Sturmian bounds for H₁₄¹³⁺ as a twisted heptagonal prism

Nuclei 1–7 (charge 1) are at height z = 0.75, 1.725 from the z axis, at azimuths 45/7°, 405/7°, …, 315°; nuclei 8–14 (charge 1) are at height z = −0.75, 1.725 from the z axis, at azimuths −45/7°, 45°, …, 2115/7°. They are held fixed. An electron in ℝ³, at distances r₁, …, r₁₄ from them, has H = −½Δ − 1/r₁ − … − 1/r₁₄ in atomic units. We enclose its ground energy E.

Bounds are rounded outwards (lower ones down, upper ones up). Gaps come from the printed bounds.

The point group D₇ makes all 14 sites equivalent. The table gives the distances Rᵢⱼ, the potential of the other charges Zⱼ, and ⟨H⟩ (rounded up) in each nucleus's own 1s orbital. Distances, overlaps and matrices are shown rounded, but used unrounded.
site | to 1–14 | Σ Zⱼ/Rᵢⱼ | 1s energy
1 | 1.50 (×2), 1.55, 1.88, 2.37, 2.70 (×2), 2.86, 3.28, 3.36 (×2), 3.59, 3.74 | 5.47 | −5.65
Site 1 gives E ≤ −5.65, and merging all 14 units of charge gives E ≥ −98.

In the inner product of −½Δ + k²/2, k/rᵢ = Σₙ Pᵢₙ/n, where Pᵢₙ projects on the n² Sturmians of shell n about site i (hydrogen orbitals, all with exponent k). So H ≥ −k²/2 exactly when K = Σ ZᵢPᵢₙ/n is at most k (Birman–Schwinger). Past shell N, replacing 1/n by 1/(N+1) raises K and gives a lower bound on E, while replacing it by 0 gives an upper bound. As Σₙ Pᵢₙ = 1, either leaves a finite matrix.

For N = 1, K ≤ 7 + ½Σ ZᵢPᵢ₁, and that sum's nonzero eigenvalues are those of Mᵢⱼ = S(Rᵢⱼ)Zⱼ, with the overlap S(R) = (1+kR)e^(−kR). For a positive v, the top one lies between the least and greatest (Mv)ᵢ/vᵢ (Collatz–Wielandt). At k = 7.6, S(1.50) = 0.00014 and the rest are under 0.0005. Each row sums to 1 + 2×0.00014 + …, which unrounded is at most 1.001. So K ≤ 7 + 1.001/2 ≤ 7.6, and E ≥ −28.88.
For the upper bound, K ≥ Σ ZᵢPᵢ₁. At k = 1.9, S(1.50) = 0.224, S(1.55) = 0.208, S(1.88) = 0.128, S(2.37) = 0.061, S(2.70) = 0.036, S(2.86) = 0.028, S(3.28) = 0.014, S(3.36) = 0.012, S(3.59) = 0.0086 and S(3.74) = 0.0066. Each row sums to 1 + 2×0.224 + 0.208 + 0.128 + 0.061 + 2×0.036 + 0.028 + 0.014 + 2×0.012 + 0.0086 + 0.0066, which unrounded is at least 1.998. So K reaches 1.998 ≥ 1.9, and E ≤ −1.805.

More shells, with k tuned, give these bounds in interval arithmetic. Only functions invariant under D₇ are needed, as the ground state is positive.
N | functions | tail 14/(N+1) | lower | upper | gap/(−E) | time
1 | 1 | 7 | −28.2 | −1.8 | 384% | 40 ms
2 | 5 | 14/3 | −14.3 | −3.0 | 164% | 40 ms
3 | 14 | 7/2 | −9.33 | −4.20 | 75% | 50 ms
4 | 30 | 14/5 | −7.63 | −5.25 | 35% | 40 ms
6 | 91 | 2 | −6.94 | −6.56 | 5.5% | 80 ms
8 | 204 | 14/9 | −6.893 | −6.850 | 0.63% | 0.2 s
12 | 650 | 14/13 | −6.8834 | −6.8743 | 0.13% | 1.4 s
16 | 1496 | 14/17 | −6.8815 | −6.8778 | 0.054% | 7.8 s
17 | 1785 | 7/9 | −6.8813 | −6.8783 | 0.044% | 12 s
From N = 8 to 17 the gap falls like N^−3.5. The upper bound passes site 1's −5.65 by N = 6. An uncertified Ritz calculation in 638 Gaussians gives −6.8802.

A cut only misprices the weight beyond it. Here, uncertified, are the N = 17 trial state's weights ⟨Pᵢₙ⟩ in percent, the Gaussians' ⟨1/rᵢ⟩ = −∂E/∂Zᵢ, and the same derivative of the N = 2 lower bound.
site | n=1 | 2 | 3 | 4 | 5 | 6 | n>6 | ⟨1/rᵢ⟩ | at N=2
1 | 2.8 | 8.3 | 16.4 | 21.8 | 20.7 | 15.8 | 14.2 | 0.536 | 2.02
So ⟨−½Δ⟩ ≈ −6.880 + 14×0.536 ≈ 0.62.

Multiplying every length by t, at N = 12, with the nuclear repulsion U ≥ 38.29/t:
t | E | gap/(−E) | E + U at least
0.25 | [−22.4663, −22.4620] | 0.019% | 130
0.5 | [−12.7182, −12.7127] | 0.043% | 63.8
0.75 | [−8.9177, −8.9107] | 0.079% | 42.1
1 | [−6.8834, −6.8743] | 0.13% | 31.4
1.25 | [−5.615, −5.602] | 0.23% | 25.0
1.5 | [−4.747, −4.730] | 0.36% | 20.7
2 | [−3.640, −3.612] | 0.78% | 15.5
E rises with t (Lieb–Simon), so each row's lower bound holds out to the next, starting from −98 at t = 0. That keeps E + U above hydrogen's −0.5 for all t ≤ 2.